Heisenberg star of four spins with a uniform cavity mode

With Pauli matrices X, Y, Z, and no cut-off on the quanta, whose energy is the unit,
H = h + a†a + gV(a + a†), g = 0.5,
h = 0.25(X₁ + X₂ + X₃ + X₄) + 0.25(X₁X₂ + Y₁Y₂ + Z₁Z₂ + X₁X₃ + Y₁Y₃ + Z₁Z₃ + X₁X₄ + Y₁Y₄ + Z₁Z₄),
V = Z₁ + Z₂ + Z₃ + Z₄.
Enclose the lowest energy E.

Bounds, which may include a small safety margin, are rounded outwards (lower ones down, upper ones up). Gaps come from the printed numbers.

h has the lowest level −1.750. With |A|² = A†A, dropping |a + gV|² leaves h − 0.25V² ≥ −3.337, where
V² = 4 + 2(Z₁Z₂ + Z₁Z₃ + Z₁Z₄ + Z₂Z₃ + Z₂Z₄ + Z₃Z₄).
The bound ignores the commutators
C = [h, V] = −0.5i(Y₁ + Y₂ + Y₃ + Y₄),
D = [V, C] = −X₁ − X₂ − X₃ − X₄,
C†C = 1 + 0.5(Y₁Y₂ + Y₁Y₃ + Y₁Y₄ + Y₂Y₃ + Y₂Y₄ + Y₃Y₄).

Eigenstates have ⟨[H, Va]⟩ = ⟨(C − V)a − gV²⟩ = 0. Adding cg times this and its adjoint turns the square into |a + g(1 − c)V − gcC|², and leaves h − g²[(1 + c²)V² − c(1 − c)D + c²C†C]. Its lowest level, a lower bound on E for any c, is at least −3.335 at c = 0.01, −3.335 at 0.02, −3.335 at 0.03 and −3.339 at 0.05 (near the best of eleven values tried, 10 ms in all). For c = 0.02 the operator is
h − 0.2501V² + 0.0049D − 0.0001C†C = −1.0005 + 0.2451(X₁ + X₂ + X₃ + X₄) + 0.25(X₁X₂ + X₁X₃ + X₁X₄) + 0.24995(Y₁Y₂ + Y₁Y₃ + Y₁Y₄) − 0.2502(Z₁Z₂ + Z₁Z₃ + Z₁Z₄) − 0.00005(Y₂Y₃ + Y₂Y₄ + Y₃Y₄) − 0.5002(Z₂Z₃ + Z₂Z₄ + Z₃Z₄).

The adiabatic bound works with the coordinate q = (a + a†)/2 instead. The zero-point energy of an oscillator of frequency κ gives a†a ≥ (1 − κ²)q² − (1 − κ)/2, and what is left can be minimized at each q. The lowest level of h + qV is concave in q, so it lies above its chords, and its slope is at most 4 in size. At q = 0, ±0.4, …, ±2.4 it is at least −1.751, −2.194, −2.927, −4.154, −5.728, −7.313, −8.902. With κ = 0.05 the worst piece is 0.612 − 3.9625q + 0.9975q² − 0.475, at q ≈ 1.986, so E ≥ −3.799. A finer and wider grid gives −3.798 at κ = 0.05, and a coherent state at q = 2 gives E ≤ −3.312.

Ritz gives −2.090 with 1 quantum, −2.255 with 2, −2.717 with 4, −3.258 with 8 and −3.3160854 with 16. From below, E ≥ x if every 16×16 pivot Fₙ = h + n − x − (n + 1)g²VFₙ₊₁⁻¹V is positive, where a completed square shows Fₙ ≥ n/2 for large n. With that and Ritz at 29 quanta, E is in [−3.3160952, −3.3160951] (60 ms). Relative to the shift from h's level (≈ 1.57) the gaps are 1.3% (square), 1.2% (commutator) and 31% (adiabatic).

uncertified means | h | V² | D | C†C
lowest level at c = 0 | 0.57 | 15.63 | 0.71 | 0.88
at c = 0.02 | 0.58 | 15.65 | 0.69 | 0.88
Ritz state, with ⟨a†a⟩ ≈ 3.9 | 0.62 | 15.78 | 0.53 | 1.00

As g varies, with the lower bounds on the left:
g | square | commutator (c) | adiabatic (κ) | E | coherent state
0.125 | −1.783 | −1.779 (0.2) | −1.813 (0.88) | [−1.772, −1.771] | −1.749
0.25 | −1.891 | −1.879 (0.2) | −2.001 (0.6) | [−1.849, −1.848] | −1.749
0.375 | −2.105 | −2.085 (0.15) | −2.314 (0.35) | [−2.023, −2.022] | −1.923
0.5 | −3.337 | −3.335 (0.02) | −3.798 (0.05) | [−3.317, −3.316] | −3.312
0.75 | −8.288 | −8.287 (0.01) | −8.776 (0.05) | [−8.279, −8.278] | −8.277
1 | −15.271 | −15.271 (0) | −15.766 (0) | [−15.266, −15.265] | −15.265